Power iteration with two-sided bounds for the quantum Fredrickson–Andersen model on the complete graph of five sites

The bonds ⟨ij⟩ are 1–2, 1–3, 1–4, 1–5, 2–3, 2–4, 2–5, 3–4, 3–5, 4–5. Each site is 0 or 1 (excited, at energy δ), and at least one is excited. A site flips with amplitude −g times its number of excited neighbours. Enclose the lowest eigenvalue E₀ for
  (a) g = 1; δ = 1
  (b) g = 2; δ = 3
  (c) g = 1; δ = 3
  (d) g = 1; δ = 2

Bounds are rounded outwards (lower ones down, upper ones up). Percentages come from the rounded numbers as printed.

(a) No off-diagonal element is positive, so by Perron–Frobenius some ground state is nonnegative and has every symmetry. Up to the site permutations (1 2 3 4 5) and (1 2), the amplitudes (with their weights) are ψ₁ on 10000 (5), ψ₂ on 11000 (10), ψ₃ on 11100 (10), ψ₄ on 11110 (5), ψ₅ on 11111 (1). The weight w counts the configurations that share an amplitude. H is symmetric for the squared norm Σ wψ², and ⟨H⟩ = Σ wψ(Hψ)/Σ wψ². On the amplitudes, H acts as
  (Hψ)₁ = ψ₁ − 4ψ₂
  (Hψ)₂ = −2ψ₁ + 2ψ₂ − 6ψ₃
  (Hψ)₃ = −6ψ₂ + 3ψ₃ − 6ψ₄
  (Hψ)₄ = −12ψ₃ + 4ψ₄ − 4ψ₅
  (Hψ)₅ = −20ψ₄ + 5ψ₅

For any positive ψ, E₀ lies between the least and the greatest ratio Hψ/ψ (Collatz–Wielandt), taken entry by entry. A well-chosen constant minus H amplifies the ground state, at least for the first few steps. Apply 1 − H repeatedly, removing common factors. Each row gives valid bounds, rounded outwards, with the first entry that sets each, and the best are kept:
ψ | Hψ | least ratio | greatest ratio
(1, 1, 1, 1, 1) | (−3, −6, −9, −12, −15) | −15.0000 (ψ₅) | −3.0000 (ψ₁)
(4, 7, 10, 13, 16) | (−24, −54, −90, −132, −180) | −11.2500 (ψ₅) | −6.0000 (ψ₁)
(28, 61, 100, 145, 196) | (−216, −534, −936, −1404, −1920) | −9.7960 (ψ₅) | −7.7142 (ψ₁)
The last ψ has ⟨H⟩ = (−30240 − 325740 − 936000 − 1017900 − 376320)/(3920 + 37210 + 100000 + 105125 + 38416) ≤ −9.4361.

Hence −9.7960 ≤ E₀ ≤ −9.4361, a gap of 3.4% of the trial energy's depth below the best unsymmetrized configuration (at 1). Numerically (uncertified) E₀ ≈ −9.4560, so the lower bound has 94% of the slack.

(b) Now
  (Hψ)₁ = 3ψ₁ − 8ψ₂
  (Hψ)₂ = −4ψ₁ + 6ψ₂ − 12ψ₃
  (Hψ)₃ = −12ψ₂ + 9ψ₃ − 12ψ₄
  (Hψ)₄ = −24ψ₃ + 12ψ₄ − 8ψ₅
  (Hψ)₅ = −40ψ₄ + 15ψ₅

Apply 3 − H repeatedly:
ψ | Hψ | least ratio | greatest ratio
(1, 1, 1, 1, 1) | (−5, −10, −15, −20, −25) | −25.0000 (ψ₅) | −5.0000 (ψ₁)
(8, 13, 18, 23, 28) | (−80, −170, −270, −380, −500) | −17.8572 (ψ₅) | −10.0000 (ψ₁)
(104, 209, 324, 449, 584) | (−1360, −3050, −4980, −7060, −9200) | −15.7535 (ψ₅) | −13.0769 (ψ₁)
The last ψ has ⟨H⟩ = −44439400/2889711 ≤ −15.3784.

Hence −15.7535 ≤ E₀ ≤ −15.3784, a gap of 2.0% of the trial energy's depth below the best unsymmetrized configuration (at 3). Numerically E₀ ≈ −15.3972, so the lower bound has 95% of the slack.

(c) Now
  (Hψ)₁ = 3ψ₁ − 4ψ₂
  (Hψ)₂ = −2ψ₁ + 6ψ₂ − 6ψ₃
  (Hψ)₃ = −6ψ₂ + 9ψ₃ − 6ψ₄
  (Hψ)₄ = −12ψ₃ + 12ψ₄ − 4ψ₅
  (Hψ)₅ = −20ψ₄ + 15ψ₅

Apply 6 − H repeatedly:
ψ | Hψ | least ratio | greatest ratio
(1, 1, 1, 1, 1) | (−1, −2, −3, −4, −5) | −5.0000 (ψ₅) | −1.0000 (ψ₁)
(7, 8, 9, 10, 11) | (−11, −20, −27, −32, −35) | −3.2000 (ψ₄) | −1.5714 (ψ₁)
(53, 68, 81, 92, 101) | (−113, −184, −231, −272, −325) | −3.2179 (ψ₅) | −2.1320 (ψ₁)
(431, 592, 717, 824, 931) | (−1075, −1612, −2043, −2440, −2515) | −2.9612 (ψ₄) | −2.4941 (ψ₁)
The last ψ has ⟨H⟩ = −38902240/13835976 ≤ −2.8116.

Hence −2.9612 ≤ E₀ ≤ −2.8116, a gap of 2.6% of the trial energy's depth below the best unsymmetrized configuration (at 3). Numerically E₀ ≈ −2.8142, so the lower bound has 98% of the slack.

(d) Now
  (Hψ)₁ = 2ψ₁ − 4ψ₂
  (Hψ)₂ = −2ψ₁ + 4ψ₂ − 6ψ₃
  (Hψ)₃ = −6ψ₂ + 6ψ₃ − 6ψ₄
  (Hψ)₄ = −12ψ₃ + 8ψ₄ − 4ψ₅
  (Hψ)₅ = −20ψ₄ + 10ψ₅

Apply 2 − H repeatedly:
ψ | Hψ | least ratio | greatest ratio
(1, 1, 1, 1, 1) | (−2, −4, −6, −8, −10) | −10.0000 (ψ₅) | −2.0000 (ψ₁)
(2, 3, 4, 5, 6) | (−8, −16, −24, −32, −40) | −6.6667 (ψ₅) | −4.0000 (ψ₁)
(6, 11, 16, 21, 26) | (−32, −64, −96, −128, −160) | −6.1539 (ψ₅) | −5.3333 (ψ₁)
(22, 43, 64, 85, 106) | (−128, −256, −384, −512, −640) | −6.0378 (ψ₅) | −5.8181 (ψ₁)
(86, 171, 256, 341, 426) | (−512, −1024, −1536, −2048, −2560) | −6.0094 (ψ₅) | −5.9534 (ψ₁)
The last ψ has ⟨H⟩ = −10485760/1747631 ≤ −5.9999.

Hence −6.0094 ≤ E₀ ≤ −5.9999, a gap of 0.12% of the trial energy's depth below the best unsymmetrized configuration (at 2). Numerically E₀ ≈ −6.00000, so the lower bound has 99% of the slack.